Testing a local energy with a kink for a quartic potential on the line

(a) A particle on the line has H = −d²/dx² + V with V = x⁴/2 (ħ²/2m = 1). E₀ is its lowest energy. It is claimed that ξ = exp(|x|/2 − 2x²/3) has Hξ/ξ ≥ C = 13/12 for x ≠ 0, and hence that E₀ ≥ C. Check the argument and its conclusion.
(b) As in (a), with V = 2x⁴, ξ = exp(|x|/2 − 15x²/16) and C = 13/8.

Bounds are rounded outwards (lower ones down, upper ones up). Gaps and percentages come from the rounded numbers as printed.

(a) The ground state has no node, so work among even states. By symmetry all formulas are written for x > 0.

With W = −ξ′/ξ = 4x/3 − 1/2 and U = V + W′ − W²,
  W′ = 4/3 and W² = 16x²/9 − 4x/3 + 1/4
  U = x⁴/2 − 16x²/9 + 4x/3 + 13/12
  U − 13/12 = x⁴/2 − 16x²/9 + 4x/3 = (1/2)x²(x − 1)² + x(x − 41/36)² + 47x/1296 ≥ 0
so the premise is right. But W jumps from 1/2 to −1/2 at the origin, which adds −δ(x) to U. The argument proves only H + δ(x) ≥ 13/12.

The state ψ = e^(−ax²/2) has ⟨xⁿ⁺²⟩/⟨xⁿ⟩ = (n + 1)/(2a), and kinetic energy a/2. So ⟨H⟩ = a/2 + 3/(8a²), which has a minimum near a = 1.14, and a = 1 gives E₀ ≤ 1/2 + 3/8 = 7/8 = 0.875. That is less than C, so the conclusion is false.

A valid lower bound. For real W(x), integrating ‖ψ′ + Wψ‖² by parts gives H = A†A + U, with A = d/dx + W and U = V + W′ − W² (W(0) = 0 leaves no boundary term). As A†A ≥ 0, E₀ ≥ inf U, and a number lies under U if the difference can be written with no negative term. With W = bx² + ax, U = (1/2 − b²)x⁴ − 2abx³ − a²x² + 2bx + a, and inf U is largest near a = 0.750 and b = 0.250. For W = x²/4 + 3x/4,
  W′ = x/2 + 3/4 and W² = x⁴/16 + 3x³/8 + 9x²/16
  U = 7x⁴/16 − 3x³/8 − 9x²/16 + x/2 + 3/4
  U − 3/4 = 7x⁴/16 − 3x³/8 − 9x²/16 + x/2 = x(x − 1)²(7x/16 + 1/2) ≥ 0
so E₀ ≥ 3/4 = 0.75.

So 0.750 ≤ E₀ ≤ 0.875, a gap of 15% of the zero-point energy. Numerically (uncertified) E₀ ≈ 0.8416. On the same scale the lower bound misses it by 11%, and the upper by 4.0%. C ≈ 1.0833 lies above the numerical E₀ by 29% of that scale.

(b) With W = −ξ′/ξ = 15x/8 − 1/2 and U = V + W′ − W²,
  W′ = 15/8 and W² = 225x²/64 − 15x/8 + 1/4
  U = 2x⁴ − 225x²/64 + 15x/8 + 13/8
  U − 13/8 = 2x⁴ − 225x²/64 + 15x/8 = 2x²(x − 2/3)² + (8/3)x(x − 5/6)² + 23x²/576 + 5x/216 ≥ 0
so the premise is right. But W jumps from 1/2 to −1/2 at the origin, which adds −δ(x) to U. The argument proves only H + δ(x) ≥ 13/8.

The state ψ = e^(−ax²/2) has ⟨xⁿ⁺²⟩/⟨xⁿ⟩ = (n + 1)/(2a), and kinetic energy a/2. So ⟨H⟩ = a/2 + 3/(2a²), which has a minimum near a = 1.82, and a = 2 gives E₀ ≤ 1 + 3/8 = 11/8 = 1.375. That is less than C, so the conclusion is false.

A valid lower bound. With W = bx² + ax, U = (2 − b²)x⁴ − 2abx³ − a²x² + 2bx + a, and inf U is largest near a = 1.19 and b = 0.500. For W = 2x²/5 + 6x/5,
  W′ = 4x/5 + 6/5 and W² = 4x⁴/25 + 24x³/25 + 36x²/25
  U = 46x⁴/25 − 24x³/25 − 36x²/25 + 4x/5 + 6/5
  U − 183/160 = x(x − 3/4)²(46x/25 + 9/5) + (9/40)(x − 1/2)² + x/80 ≥ 0
so E₀ ≥ 183/160 > 1.143.

So 1.143 ≤ E₀ ≤ 1.375, a gap of 17% of the zero-point energy. Numerically (uncertified) E₀ ≈ 1.3360. On the same scale the lower bound misses it by 14%, and the upper by 2.9%. C = 1.625 lies above the numerical E₀ by 22% of that scale.